Ground-state conditions on ⟨Z⟩ for the mixed-field Ising antiferromagnet on the pyrochlore lattice, g = 3, h = 2.5

Spins 1/2 with Pauli matrices X, Y, Z sit on the infinite pyrochlore lattice (corner-sharing tetrahedra). Its 3D cell has four sites (A1 to A4), and A2(0,0,−1) is A2 shifted by (0,0,−1) cells. Each cell's twelve bonds are equivalent, with J = 1: A1–A2, A1–A2(0,0,−1), A1–A3, A1–A3(1,0,0), A1–A4, A1–A4(0,1,0), A2–A3, A2–A3(1,0,1), A2–A4, A2–A4(0,1,1), A3–A4, A3–A4(−1,1,0).
H = Σ J ZᵢZⱼ − h Σ Xᵢ − g Σ Zᵢ counts each bond once, with g = 3 and h = 2.5. Bound m, the mean of ⟨Z⟩ over the sites, from both sides, for every periodic state that has the least energy per site, e.

Bounds and ranges are rounded outwards (lower ends down, upper ends up). Widths and percentages come from the printed numbers.

Let z be the mean of ⟨ZZ⟩ over the bonds, x that of ⟨X⟩ over the sites and m that of ⟨Z⟩ over the sites. Then e = 3z − 2.5 x − 3m. A ground state is stationary, ⟨[H, O]⟩ = 0 for any local O. It is also stable, ⟨P†[H, P]⟩ ≥ 0, as no local operator P can lower its energy (Bratteli–Kishimoto–Robinson). Both conditions are linear in the state, so they survive averaging over symmetries.

Call A1 site 0 and its neighbours A2, A3, A4, A2(0,0,−1), A3(1,0,0), A4(0,1,0) sites 1 to 6. Then
  [H, Z₀]/2i = 2.5 Y₀
  [H, Y₀]/2i = 3X₀ − 2.5 Z₀ − X₀Z₁ − X₀Z₂ − X₀Z₃ − X₀Z₄ − X₀Z₅ − X₀Z₆
For P = aZ₀ + ibY₀, stability reads a²(2.5 x) + 2ab(2.5) + b²(3m + 2.5 x − 6z) ≥ 0 for all real a and b. In particular a = ±b gives 5x + 3m − 6z + 5 ≥ 0 and 5x + 3m − 6z − 5 ≥ 0.
Stationarity of Y₀Z₁, with equivalent strings merged, is
  −x + 3⟨X₀Z₁⟩ + 2.5 ⟨Y₀Y₁⟩ − 2.5 z − 2⟨X₀Z₁Z₂⟩ − ⟨X₀Z₁Z₄⟩ − 2⟨X₀Z₁Z₅⟩ = 0.

Any state bounds e from above. These repeat a unit along the given cell vectors, perhaps with commuting or disjoint gates on top, so that interval arithmetic can evaluate them on the infinite lattice.
optimized unit | repeated by | e ≤
four unentangled spins | (1,0,0) (0,1,0) (0,0,1) | −3.0244
four spins with 12 commuting gates exp(−iθSᶻSᶻ), one a bond, in local axes | (1,0,0) (0,1,0) (0,0,1) | −3.1788
one 16-site cluster | (1,1,1) (1,−1,1) (1,−1,−1) | −3.1338
one 16-site cluster joined by four 4-site gates | (1,1,1) (1,−1,1) (1,−1,−1) | −3.1879

The matrix ⟨P†Q⟩ over any list of operators is positive semidefinite in every state. A ground state averaged over symmetries keeps its energy, so entries can be equated under translations and 48 point operations, and many vanish or coincide by spin symmetries and time reversal. Optimizing over the remaining entries, or moments, is a semidefinite program, whose dual certificate is verified in interval arithmetic. The list is centred on A1, with 1 included, and reach is the sum of an operator's sites' distances from the centre, in bonds. This positivity uses X, Y, Z to reach 2 (75); H's own bond strings to reach 4 (48); other Pauli strings on bonds to reach 2 (96). Stability uses X, Y, Z to reach 1 (21); bond strings to reach 1 (54). The equations come from those short products O of two listed operators whose commutator needs no new moment. Each row minimizes and maximizes m, and also e where no trial energy is assumed.
row | constraints | moments | equations | m | width, of the possible 2 | e | seconds for m
1 | positivity, and e at most the unentangled state's | 520 | 0 | 0.127 to 0.503 | 19% | ≥ −3.1940 | 2
2 | positivity, and e at most the best trial state's | 520 | 0 | 0.280 to 0.352 | 3.6% | ≥ −3.1940 | 2
3 | positivity and stationarity, with no trial state | 520 | 19 | −0.962 to 0.554 | 76% | −3.1940 to 6.3455 | 1
4 | row 3, and stability for P on one site | 520 | 19 | 0.292 to 0.333 | 2.1% | −3.1940 to −3.0267 | 1
5 | row 3, and stability for sums of one-site operators | 520 | 19 | 0.310 to 0.321 | 0.55% | −3.1940 to −3.1453 | 1
6 | row 5, with bond strings in those sums | 558 | 31 | 0.314 to 0.319 | 0.25% | −3.1940 to −3.1856 | 2
7 | row 6 without stationarity | 558 | 0 | 0.312 to 0.319 | 0.35% | −3.1940 to −3.1820 | 2
8 | row 6, and e at most the best trial state's | 558 | 31 | 0.314 to 0.319 | 0.25% | ≥ −3.1940 | 2
9 | row 8 with longer lists | 2895 | 303 | 0.315 to 0.318 | 0.15% | ≥ −3.1932 | 27

Row 9 takes X, Y, Z to reach 3 (219) for positivity and X, Y, Z to reach 2 (75); bond strings to reach 2 (108) for stability. The trial energy alone (row 2) leaves a window of 0.072, stability and stationarity alone (row 6) leave 0.005, and together (row 8) they leave 0.005. With no wavefunction at all, the conditions prove e ≤ −3.1856, which beats the unentangled state but not the best one.

The rows' certificates aren't printed. Row 9 gives the best lower bound on e, and a trial state the best upper one. So −3.1932 ≤ e ≤ −3.1879, which is 0.1635 to 0.1688 below the unentangled state's −3.0244. Diagonalizing 16 sites with periods (1,1,1) (1,−1,1) (1,−1,−1) gives an uncertified −3.1956, which the lower bound rules out for the infinite lattice.
The result is 0.315 ≤ m ≤ 0.318, from row 9. The unentangled state has 0.346, which is ruled out, and the best trial state has 0.317. Row 8 also bounds other symmetry-averaged means:
mean | proved range
z | −0.005 to 0.005
x | 0.891 to 0.901
ZZ on A1–A2(1,0,0) (2 steps apart) | 0.098 to 0.132
ZZ on A1–A1(1,0,0) (2 steps apart) | 0.084 to 0.147
ZZ on A1–A1(1,−1,0) (3 steps apart) | 0.054 to 0.147
ZZ on A1–A2(1,−1,0) (3 steps apart) | 0.039 to 0.160

At other fields, row 6 needs no trial state to give:
h | m | e | width of e's range, relative to its lower end
1 | 0.325 to 0.382 | −1.9412 to −1.8510 | 4.6%
1.5 | 0.335 to 0.353 | −2.3296 to −2.2945 | 1.5%
2 | 0.326 to 0.334 | −2.7529 to −2.7375 | 0.56%
3 | 0.301 to 0.304 | −3.6458 to −3.6408 | 0.14%
3.5 | 0.289 to 0.291 | −4.1052 to −4.1020 | 0.078%
4.5 | 0.266 to 0.267 | −5.0394 to −5.0378 | 0.032%